Cutting a C₂₄H₁₈ hydrocarbon with four hexagons into fragments: lower bounds in the Hubbard model

The molecule is C₂₄H₁₈, with the SMILES C(C=Cc1cccc2ccc3ccccc3c12)=Cc1ccccc1. Its 24 carbons, numbered in that order, have one π orbital each, and the 27 bonds are 1–2–…–17, 18–19–…–24, 1–18, 4–17, 8–17, 11–16 and 19–24. The Hamiltonian is H = −Σ tᵢⱼhᵢⱼ + U Σ nᵢ↑nᵢ↓, where hᵢⱼ = Σσ (c†ᵢσ cⱼσ + h.c.) hops along a bond. The hopping tᵢⱼ is 1.1 on 1–18 and 2–3, 0.9 on 1–2, 3–4 and 18–19, and 1 on the other bonds, with U = 6.

We bound E₀, the lowest energy of this finite lattice model with 24 π electrons, using interacting pieces of at most six atoms.

Bounds are rounded outwards (lower ones down, upper ones up, after a tiny safety margin that can shift even round values). Gaps and percentages come from the printed numbers.

From above, the best determinant found, which breaks spin symmetry with |n↑ − n↓| up to 0.89, gives −8.642 and a matrix-product state of bond dimension 300 gives E₀ ≤ −11.199, with a hopping energy of −20.8. For a lower bound, put xᵢ = nᵢ − 1 and qᵢ = xᵢ²/2. Since Σxᵢ = 0, the on-site terms equal 6Σqᵢ. If H is cut into pieces, E₀ is at least the sum of their lowest eigenvalues, each taken over all electron numbers N and spins S (Anderson's bound).

Start with the bonds. Each term is shared equally among those of the 27 pieces that contain it. Like pieces share a row.

piece | how many | N, S | energy ≥
−0.9h₁₂ + 3(q₁ + q₂) | 1 | 2, 0 | −0.8431
−1.1h₁,₁₈ + 3(q₁ + q₁₈) | 2 | 2, 0 | −1.1628
−0.9h₃₄ + 3q₃ + 2q₄ | 2 | 2, 0 | −0.9415
−h₄₅ + 2q₄ + 3q₅ | 8 | 2, 0 | −1.1085
−h₄,₁₇ + 2(q₄ + q₁₇) | 4 | 2, 0 | −1.2361
−h₅₆ + 3(q₅ + q₆) | 10 | 2, 0 | −1.0001

So E₀ ≥ −0.8431 − 2×1.1628 − 2×0.9415 − 8×1.1085 − 4×1.2361 − 10×1.0001 = −28.8651. The pieces' ground states disagree: ⟨q₄⟩ is 0.107 in {3, 4} but 0.138 in {4, 17} (the symmetry-averaged trial state has 0.074). Moving a little of a term to the piece where it contributes the higher energy raises the sum.

The next table tunes the shares, then adds a free-electron piece that spans the whole graph (its minimum is −Σ|one-electron levels|), and then lets overlapping pieces trade terms Sᵢ·Sⱼ, xᵢxⱼ and longer hops that cancel in the sum. A linking piece is a bond that those rings miss, with its neighbours if that makes at most six.

pieces | how many | atoms in each | equal | tuned | free piece | trades | gap/hopping energy | seconds
bonds | 27 | 2 | −28.87 | −28.74 | −24.40 | −24.40 | 63% | 5.2
stars (an atom and its neighbours) | 24 | 3–4 | −16.90 | −14.07 | −14.07 | −13.92 | 13% | 9.9
connected triples | 36 | 3 | −18.34 | −15.83 | −15.83 | −15.80 | 22% | 16
hexagons with linking pieces | 9 | 4–6 | −14.55 | −13.43 | −13.43 | −13.32 | 10% | 29
connected sets of four | 55 | 4 | −17.88 | −13.39 | −13.39 | −13.04 | 8.9% | 96
bonds with all their neighbours | 27 | 4–6 | −16.25 | −12.98 | −12.98 | −12.66 | 7.0% | 67

For the bonds with all their neighbours, the three steps remove 65%, 0% and 6% of the equal shares' gap. The connected sets of four end above the hexagons with linking pieces, although the latter have up to six atoms.

Here is a whole certificate on the hexagons with linking pieces, with the shares from the column “tuned” rounded. A piece's slack is its mean in the trial state less its bound.

piece | copies | N, S | energy ≥ | slack
0.1(q₂ + q₃) | 1 | 2, 0 or 2, 1 | −0.001 | 0.013
−0.8h₁₂ − 0.4h₁,₁₈ − 0.7h₂₃ + 4.3q₁ + 5.8q₂ + 1.4q₃ − 0.3q₁₈ | 1 | 4, 0 | −0.988 | 0.099
−0.1(h₁₂ + h₁₈,₁₉) − 0.2h₁,₁₈ + 1.2q₁ + 0.1q₂ + 1.1q₁₈ | 1 | 4, 0 | −0.198 | 0.035
−0.5(h₁,₁₈ + h₁₉,₂₀ + h₁₉,₂₄) − 0.8h₁₈,₁₉ + 0.5(q₁ + q₂₀ + q₂₄) + 5.2q₁₈ + 5.8q₁₉ | 1 | 5, 1/2 | −1.007 | 0.148
−0.4h₂₃ − 0.9h₃₄ − 0.6h₄₅ − h₄,₁₇ + 4.5q₃ + 6.1q₄ + 0.2q₅ + 1.8q₁₇ | 1 | 5, 1/2 | −1.543 | 0.361
−0.4h₄₅ − (h₅₆ + h₆₇ + h₇₈) − 0.2h₈,₁₇ − 0.1q₄ + 5.8q₅ + 6(q₆ + q₇) + 2.6q₈ + 0.1q₁₇ | 1 | 5, 1/2 or 7, 1/2 | −1.760 | 0.235
−(h₈₉ + h₉,₁₀ + h₁₀,₁₁ + h₁₆,₁₇) − 0.8h₈,₁₇ − 0.6h₁₁,₁₆ + 3.4q₈ + 6(q₉ + q₁₀) + 3.2q₁₁ + 3.8q₁₆ + 4.1q₁₇ | 1 | 6, 0 | −2.929 | 0.934
−(h₁₁,₁₂ + h₁₂,₁₃ + h₁₃,₁₄ + h₁₄,₁₅ + h₁₅,₁₆) − 0.4h₁₁,₁₆ + 2.8q₁₁ + 6(q₁₂ + q₁₃ + q₁₄ + q₁₅) + 2.2q₁₆ | 1 | 6, 0 | −2.757 | 0.392
−0.5(h₁₉,₂₀ + h₁₉,₂₄) − (h₂₀,₂₁ + h₂₁,₂₂ + h₂₂,₂₃ + h₂₃,₂₄) + 0.2q₁₉ + 5.5(q₂₀ + q₂₄) + 6(q₂₁ + q₂₂ + q₂₃) | 1 | 6, 0 | −2.284 | 0.050

So E₀ ≥ −0.001 − 0.988 − 0.198 − 1.007 − 1.543 − 1.760 − 2.929 − 2.757 − 2.284 = −13.467. The slacks add up to 2.267, which is this certificate's gap up to rounding, and 41% of that lies in the piece on {8, 9, 10, 11, 16, 17}. The best entry in the table of all the cuts gives −12.66 ≤ E₀ ≤ −11.199.